Exactly solvable pieces for the SU(3) Heisenberg model on the simplex-decorated hyperhoneycomb lattice, J = (1, 1/4, 2/3, 1/2)

SU(3) spins, each with three colours, sit on the infinite hyperhoneycomb lattice with every site replaced by a fully connected group of sites, one for each of its bonds. Its 3D cell has twelve sites (A1 to A8, B1 to B4), and B4(0,0,−1) is B4 shifted by (0,0,−1) cells. Each cell's 18 bonds form four symmetry classes:
class 1, J₁ = 1: A1–B1, A2–B2, A3–B1, A4–B3, A5–B3, A6–B4, A7–B2, A8–B4 (making three-site paths)
class 2, J₂ = 1/4: A1–A3, A2–A7, A4–A5, A6–A8 (making dimers)
class 3, J₃ = 2/3: B1–B3, B2–B4(0,0,−1) (making dimers)
class 4, J₄ = 1/2: A1–A2, A3–A7(0,1,0), A4–A6, A5–A8(−1,0,0) (making dimers)
H = Σ J Pᵢⱼ counts each bond once, and Pᵢⱼ swaps two sites' colours. Bound the ground-state energy per site, e.

Decimal bounds are rounded outwards (lower ones down, upper ones up). Gaps and percentages come from the printed numbers.

Let pₖ be the mean of ⟨P⟩ over class k. The classes have 2/3, 1/3, 1/6 and 1/3 bonds per site, so e = (2/3)p₁ + (1/12)p₂ + (1/9)p₃ + (1/6)p₄. An operator inequality on a small piece, averaged over its symmetry copies, constrains p₁, p₂, p₃ and p₄ in any state. Minimizing e under such constraints gives a lower bound. A piece's sites are numbered as listed. The sum C of all swaps within a set equals Σ (column − row) over the boxes of its Young diagram, which has at most three rows, and subsets' diagrams combine by the Littlewood–Richardson rule. Diagrams are given by row lengths, in the order of the C terms.

Single bonds allow −1 ≤ p₁, p₂, p₃, p₄ ≤ 1, so e ≥ −37/36, with the optimum p = (−1, −1, −1, −1).

Stars.
(a) On the three-arm star {A1, A2, A3, B1}, P₁₂+P₁₃+P₁₄ = C(1…4) − C(2…4) has minimum −2, at [2,1,1] [2,1] (C = −2, 0), and next −1, at [3,1] [3] (C = 2, 3). Its bonds 1–4 (class 1), 1–3 (class 2) and 1–2 (class 4) give p₁ + p₂ + p₄ ≥ −2, which the last optimum's −3 violates.
(b) The three-arm star {B1, A1, A3, B3} has the levels of (a). Its bonds 1–2, 1–3 (class 1) and 1–4 (class 3) give 2p₁ + p₃ ≥ −2, which the last optimum's −3 violates.
By p₁ ≥ −1, p₄ ≥ −1, (a) and (b), e = (13/36)p₁ + (1/12)p₄ + (1/12)(p₁ + p₂ + p₄) + (1/9)(2p₁ + p₃) ≥ −13/36 − 1/12 − 1/6 − 2/9 = −5/6, now at p = (−1, 0, 0, −1).

Simplices gain nothing, as p = (−1, 0, 0, −1) still satisfies the one inequality kept for these pieces: 2p₁ + p₂ ≥ −3, from equal weights on the triangle {A1, A3, B1}.

Pieces with weighted inner bonds.
(c) On the triangle {B1, A1, A3}, 2(P₁₂+P₁₃) − P₂₃ = 2C(1…3) − 3C(2,3) has minimum −3, at [1³] [1,1] (C = −3, −1) and [2,1] [2] (C = 0, 1), and next 3, for example at [2,1] [1,1] (C = 0, −1). Its bonds 1–2, 1–3 (class 1) and 2–3 (class 2), counted with their weights, give 4p₁ − p₂ ≥ −3, which the last optimum's −4 violates.
By p₄ ≥ −1, (a), (b) and (c), e = (1/90)p₄ + (7/45)(p₁ + p₂ + p₄) + (1/9)(2p₁ + p₃) + (13/180)(4p₁ − p₂) ≥ −1/90 − 14/45 − 2/9 − 13/60 = −137/180, now at p = (−4/5, −1/5, −2/5, −1).

Trial states give upper bounds.
A group of n sites, antisymmetrized in n colours, has P = −1 inside. Between groups of n and m sites with s colours in common, ⟨P⟩ = s/(nm).
Colour {A1, A3, B1} with 1,2,3, {A2, A7, B2} with 1,2,3, {A4, A5, B3} with 1,2,3 and {A6, A8, B4} with 1,2,3, and repeat in every cell. Then p₁ = −1, p₂ = −1, p₃ = 1/3 and p₄ = 1/3, so e ≤ −71/108 < −0.6574.
Random colours have e = 37/108, and the trial state gains 1 on that.

Each row keeps the pieces above it, except in the last column. Gaps run from the exact fractions above to the −71/108 of the trial state, relative to that gain.
pieces added | inequalities kept for these pieces (the strongest for each left side) | e ≥ | gap | e ≥ from these and single bonds
single bonds | 8 | −1.0278 | 37% | −1.0278
stars | 7 | −0.8334 | 18% | −0.8334
simplices | 1 | −0.8334 | 18% | −1.0278
pieces with weighted inner bonds | 6 | −0.7612 | 10% | −1.0278
Of the inequalities kept in all rows together, ten aren't printed above, as no bound in the table needs them.

So −0.7612 ≤ e ≤ −0.6574. The trial state leaves slack 4/3 in p₄ ≥ −1, 1/3 in (a), 1/3 in (b) and 0 in (c). Multiplied by 1/90, 7/45, 1/9 and 13/180, that is 14%, 50%, 36% and 0% of the gap of 14/135. With e ≤ −71/108, single bonds and the lettered inequalities force p₁ ≤ −0.512; p₂ ≤ 0.334; −0.975 ≤ p₃ ≤ 0.834; p₄ ≤ 0.556. Separable pairs have p₁ ≥ 0, so there are entangled bonds in class 1.

Varying J₃ alone needs no new inequality. The bound is then a broken line:
J₃ | optimal p | e ≥
0 to 1/2 | (−1, −1, 0, 0) | −3/4
1/2 to 7/4 | (−4/5, −1/5, −2/5, −1) | −43/60 − (1/15)J₃
7/4 to 2 | (−1/2, −1/2, −1, −1) | −13/24 − (1/6)J₃